Closed-walk bounds for the Γ-matrix Kitaev model on a five-coordinated hexagonal net, K = (2, 3, 3)

Spins 3/2, each with five anticommuting Hermitian matrices Γ that square to 1, sit on an infinite five-coordinated hexagonal net. Its 3D cell has six sites (A1 to A6), and A2(−1,−2,0) is A2 shifted by (−1,−2,0) cells. Each cell's 15 bonds form three symmetry classes:
class 1, K₁ = 2: A1–A2, A1–A2(−1,−2,0), A3–A4, A3–A4(−1,1,0), A5–A6, A5–A6(2,1,0) (making chains)
class 2, K₂ = 3: A1–A1(1,1,0), A2–A2(0,1,0), A3–A3(0,1,0), A4–A4(1,0,0), A5–A5(1,0,0), A6–A6(1,1,0) (making chains)
class 3, K₃ = 3: A1–A6(0,0,−1), A2–A3, A4–A5 (making dimers)
A site uses a different Γ for each of its bonds in H = Σ K ΓᵢΓⱼ. Bound the ground-state energy per site, e, without assuming a flux sector.

Bounds are rounded outwards (lower ones down, upper ones up), and any percentage after “over” down. Gaps come from the printed bounds.

Kitaev's mapping turns H into free Majorana fermions with conserved bond signs uᵢⱼ = −uⱼᵢ = ±1. For the best signs, e = −⟨|ε|⟩/2, averaged over the eigenvalues ε of Mᵢⱼ = iKuᵢⱼ. Row sums show |ε| ≤ 13. The moments μₙ = ⟨εⁿ⟩ count closed walks, and odd loops cancel against their reverses. Let w₁, w₂, w₃, w₄, w₅, w₆ be the mean product of iu around these loops, from −1 (π flux) to 1:
w₁: A2–A3–A3(0,1,0)–A2(0,1,0), three squares a cell
w₂: A1–A2–A2(0,−1,0)–A1(1,1,0), three squares a cell
w₃: A2–A3–A3(0,1,0)–A3(0,2,0)–A2(0,2,0)–A2(0,1,0), three hexagons a cell
w₄: A1–A2–A3–A3(0,−1,0)–A2(0,−1,0)–A1(1,1,0), six hexagons a cell
w₅: A3–A4–A3(1,−1,0)–A3(1,0,0)–A4(0,1,0)–A3(0,1,0), six hexagons a cell
w₆: A3–A4–A4(1,0,0)–A3(1,0,0)–A4(0,1,0)–A3(0,1,0), six hexagons a cell
With ΣK² = 35 at A1,
  μ₂ = 35
  μ₄ = 2175 + 324w₁ + 144w₂
  μ₆ = 161255 + 50544w₁ + 24624w₂ + 4374w₃ + 3888w₄ + 1728w₅ + 1728w₆
  μ₈ = 13105603 + 6236352w₁ + 3231072w₂ + 962280w₃ + 907200w₄ + 405504w₅ + 405504w₆ + 656424v
where −1 ≤ v ≤ 1 averages the 111 further loops a cell that 8 steps can trace.

Cauchy–Schwarz gives e ≥ −√μ₂/2 ≥ −2.9581. An even polynomial that touches t = |ε| from above at 4 and 8 uses more:
  180224 + 19200t² − 192t⁴ + t⁶ − 110592t = (t − 4)²(t − 8)²(176 + 24t + t²) ≥ 0.
Averaging gives 110592⟨|ε|⟩ ≤ 595879 − 11664w₁ − 3024w₂ + 4374w₃ + 3888w₄ + 1728w₅ + 1728w₆, which is at most 622285, at w₁ = −1, w₂ = −1, w₃ = 1, w₄ = 1, w₅ = 1 and w₆ = 1. So e ≥ −622285/221184 > −2.8135.

For a trial sector, take u = 1 along each bond as listed, but −1 on A1–A2, A3–A4(−1,1,0), A1–A1(1,1,0), A4–A4(1,0,0), A5(0,1,0)–A5(1,1,0), A6(0,1,0)–A6(1,2,0) and A2(0,1,0)–A3(0,1,0), repeated by (1,2,0), (1,0,0) and (0,0,1). Then w₁ = −1, w₂ = −1, w₃ = 1, w₄ = 1, w₅ = −1 and w₆ = 1, and this sector has μ₄ = 1707 and μ₆ = 94349. Hölder's inequality gives e ≤ −√(μ₂³/μ₄)/2 ≤ −2.5058, and polynomials under |ε| of degree 8 and 32 give −2.6851 and −2.7654. An uncertified band sum is −2.7664.

Any even polynomial above |ε| on [0, 13] bounds e from below once every loop is given its worst flux. A linear program picks one of each degree, and Sturm's theorem checks it. The last two columns describe the uncertified optimum, and like the gap they use the loop relations.
degree | loop types | e ≥ | with loop relations | relative gap to −2.7654 | touches at t | w₁, w₂, w₃, w₄
2 | 0 | −2.9581 | −2.9581 | 7.0% | 5.9 | –
4 | 2 | −2.8986 | −2.8986 | 4.8% | 5.6, 13.0 | −1, −1
6 | 6 | −2.8131 | −2.7952 | 1.1% | 3.7, 7.6 | −1, −1, 1, 1
8 | 20 | −2.8131 | −2.7899 | 0.89% | 3.6, 7.5, 13.0 | −1, −1, 1, 1
10 | 105 | −2.8131 | −2.7755 | 0.37% | 3.1, 6.7, 8.5 | −0.98, −0.98, 1, 1
Loops of types 2 and 5 merge into one of type 6, whose sign is their product. That relation requires −w₂ + w₅ + w₆ ≤ 1. Without the relations, the optimum at degree 6 has w₂ = −1, w₅ = 1 and w₆ = 1, which makes the left side 3.

The best lower bound is the table's entry for degree 10 with loop relations, from a separate polynomial that isn't printed. So −2.7755 ≤ e ≤ −2.7654. At degree 10 with the loop relations, w₁ ≥ −0.86 would force e ≥ −2.7653, so over 93% of those squares have π flux; and w₂ ≥ −0.51 would force e ≥ −2.7652, so over 75% of those squares have π flux; and w₃ ≤ 0.79 would force e ≥ −2.7652, so over 89% of those hexagons have zero flux. Only w₁, w₂ and w₃ were tested in this way.